Order of two Bloch levels at k = (1/2, 0, 0) in a monoclinic lattice with space group P2/c

A particle in the infinite continuum has H = −∇² + V, with

V = −0.2 C₁ + 0.2 C₂ − 0.2 C₃
C₁ = cos x
C₂ = cos y
C₃ = sin y sin z

The coordinates are the phases bᵢ·r of the cell's reciprocal basis, so ∇² = ∂x² + 0.5∂x∂z + 1.25∂y² + 1.5∂z², with energies in units of ħ²b₁²/2m. Reciprocal vectors G = (h, j, l) have integer entries, and |G|² = h² + 0.5hl + 1.25j² + 1.5l².

At Bloch vector k = (1/2, 0, 0), sector A is odd under (x, y, z) → (−x, y, −z + π) and (−x, −y, −z). Sector B is even under (−x, −y, −z) and (x, −y, z + π). Bound their lowest levels, E_A and E_B, and Δ = E_B − E_A.

Bounds are rounded outwards (lower ones down, upper ones up). Percentages, and bounds on Δ for this V, come from the printed numbers.

Term by term V ≥ −(0.2×1 + 0.2×1 + 0.2×1) = −0.6, and subdividing the cell proves V ≥ v = −0.483.

Sector A has symmetrized waves of kinetic energy 0.25, 1.5, 2.25, …, of which nine are needed.

function | kinetic energy t | mean square
f₁ = sin(x/2) | 0.25 | 1/2
f₂ = sin(x/2) cos y | 1.5 | 1/4
f₃ = sin(3x/2) | 2.25 | 1/2
f₄ = cos(x/2 − z) sin y | 2.75 | 1/4
f₅ = cos(x/2 + z) sin y | 3.25 | 1/4
f₆ = sin(3x/2) cos y | 3.5 | 1/4
f₇ = sin(x/2) cos 2y | 5.25 | 1/4
f₈ = cos(x/2 − z) sin 2y | 6.5 | 1/4
f₉ = cos(x/2 + z) sin 2y | 7 | 1/4

C₁f₁ = −(1/2) f₁ + (1/2) f₃
C₂f₁ = f₂
C₃f₁ = (1/2) f₄ − (1/2) f₅
Vf₁ = 0.1 f₁ + 0.2 f₂ − 0.1 f₃ − 0.1 f₄ + 0.1 f₅
C₁f₂ = −(1/2) f₂ + (1/2) f₆
C₂f₂ = (1/2) f₁ + (1/2) f₇
C₃f₂ = (1/4) f₈ − (1/4) f₉
Vf₂ = 0.1 f₁ + 0.1 f₂ − 0.1 f₆ + 0.1 f₇ − 0.05 f₈ + 0.05 f₉

So f₁ has energy θ = 0.25 + 0.1 = 0.35, and squared couplings (after normalization) w₂ = 0.2²/2 = 0.02, w₃ = 0.1² = 0.01, w₄ = 0.1²/2 = 0.005 and w₅ = 0.1²/2 = 0.005. Orthogonal to f₁ and f₂, H ≥ t + v ≥ 2.25 − 0.483 = 1.767. So E = 0.3227 is a lower bound if the Schur complement of H − E on f₁ and f₂ is nonnegative. Each other function lowers that by at most the product of its couplings over t + v − E, which leaves 1/2 × [[a, b], [b, c]], with
a = 0.0273 − 0.01/1.4443 − 0.005/1.9443 − 0.005/2.4443 ≥ 0.01575
c = 0.63865 − 0.005/2.6943 − 0.005/4.4443 − 0.00125/5.6943 − 0.00125/6.1943 ≥ 0.63524
b = 0.1
As a > 0 and ac ≥ b², E_A ≥ 0.3227. From above, f₁ + u f₂ has energy (0.35 + 0.2 u + 0.8 u²)/(1 + 0.5 u²), and u = −0.16 gives E_A ≤ 0.3343.

Sector B starts at t = 0.25, 1.5, 2.25, …, of which nine are needed.

function | t | mean square
g₁ = cos(x/2) | 0.25 | 1/2
g₂ = cos(x/2) cos y | 1.5 | 1/4
g₃ = cos(3x/2) | 2.25 | 1/2
g₄ = sin(x/2 − z) sin y | 2.75 | 1/4
g₅ = sin(x/2 + z) sin y | 3.25 | 1/4
g₆ = cos(3x/2) cos y | 3.5 | 1/4
g₇ = cos(x/2) cos 2y | 5.25 | 1/4
g₈ = sin(x/2 − z) sin 2y | 6.5 | 1/4
g₉ = sin(x/2 + z) sin 2y | 7 | 1/4

C₁g₁ = (1/2) g₁ + (1/2) g₃
C₂g₁ = g₂
C₃g₁ = −(1/2) g₄ + (1/2) g₅
Vg₁ = −0.1 g₁ + 0.2 g₂ − 0.1 g₃ + 0.1 g₄ − 0.1 g₅
C₁g₂ = (1/2) g₂ + (1/2) g₆
C₂g₂ = (1/2) g₁ + (1/2) g₇
C₃g₂ = −(1/4) g₈ + (1/4) g₉
Vg₂ = 0.1 g₁ − 0.1 g₂ − 0.1 g₆ + 0.1 g₇ + 0.05 g₈ − 0.05 g₉

Here θ = 0.25 − 0.1 = 0.15, and w₂ = 0.2²/2 = 0.02, w₃ = 0.1² = 0.01, w₄ = 0.1²/2 = 0.005 and w₅ = 0.1²/2 = 0.005. Keeping g₁ and g₂, with E = 0.1239 below 2.25 − 0.483:
a = 0.0261 − 0.01/1.6431 − 0.005/2.1431 − 0.005/2.6431 ≥ 0.01578
c = 0.63805 − 0.005/2.8931 − 0.005/4.6431 − 0.00125/5.8931 − 0.00125/6.3931 ≥ 0.63483
b = 0.1
As a > 0 and ac ≥ b², E_B ≥ 0.1239. From above, g₁ + u g₂ has energy (0.15 + 0.2 u + 0.7 u²)/(1 + 0.5 u²), and u = −0.16 gives E_B ≤ 0.1343.

So far −0.2104 ≤ Δ ≤ −0.1884, which already puts B lower. Now let P project on a sector's n functions of least kinetic energy, listed above or not. Ritz's upper bound ignores the rest. Schur's lower bound keeps the couplings to them, but lowers V to −0.483 among them. Aronszajn's lowers W = V + 0.483 ≥ 0 to WP(PWP)⁻¹PW, and also bounds the second level, which Temple's inequality needs.

sector | n | Ritz (upper) | Schur | Aronszajn | Temple | (upper − best lower)/splitting | time
A | 1 | 0.350 | 0.310 | 0.312 | 0.294 | 19% | 4 ms
A | 3 | 0.3291 | 0.3243 | 0.3243 | 0.3208 | 2.4% | 4 ms
A | 7 | 0.325360 | 0.325306 | 0.325307 | 0.325143 | 0.027% | 4 ms
A | 16 | 0.32531218 | 0.32531162 | 0.32531162 | 0.32530827 | 0.00028% | 5 ms
B | 1 | 0.150 | 0.117 | 0.119 | 0.107 | 16% | 4 ms
B | 3 | 0.1296 | 0.1252 | 0.1252 | 0.1213 | 2.2% | 3 ms
B | 7 | 0.125861 | 0.125811 | 0.125811 | 0.125651 | 0.025% | 4 ms
B | 16 | 0.12581504 | 0.12581453 | 0.12581453 | 0.12581134 | 0.00026% | 4 ms

Hence −0.19949765 ≤ Δ ≤ −0.19949658, and B is lower. Among all the levels at this k (uncertified), E_A is band 2 and E_B is band 1.

First-order perturbation theory gives Δ = −0.2. Second order gives 0.35 − 0.02/1.25 − 0.01/2 − 0.005/2.5 − 0.005/3 ≈ 0.3253333 for A, which is provably too high, by about 0.011% of |Δ|. For B it gives 0.15 − 0.02/1.25 − 0.01/2 − 0.005/2.5 − 0.005/3 ≈ 0.1253333, which is provably too low, by about 0.24% of |Δ|.

By Hellmann–Feynman, ⟨C⟩ is a level's slope in that term's amplitude. The means in the converged states are uncertified, and the last column is proved.

term | mean in f₁ | in state A | in g₁ | in state B | Δ without the term
C₁ | −1/2 | −0.45 | 1/2 | 0.55 | [−0.000001, 0.000001]
C₂ | 0 | −0.16 | 0 | −0.16 | [−0.200, −0.199]
C₃ | 0 | 0.04 | 0 | 0.04 | [−0.200, −0.199]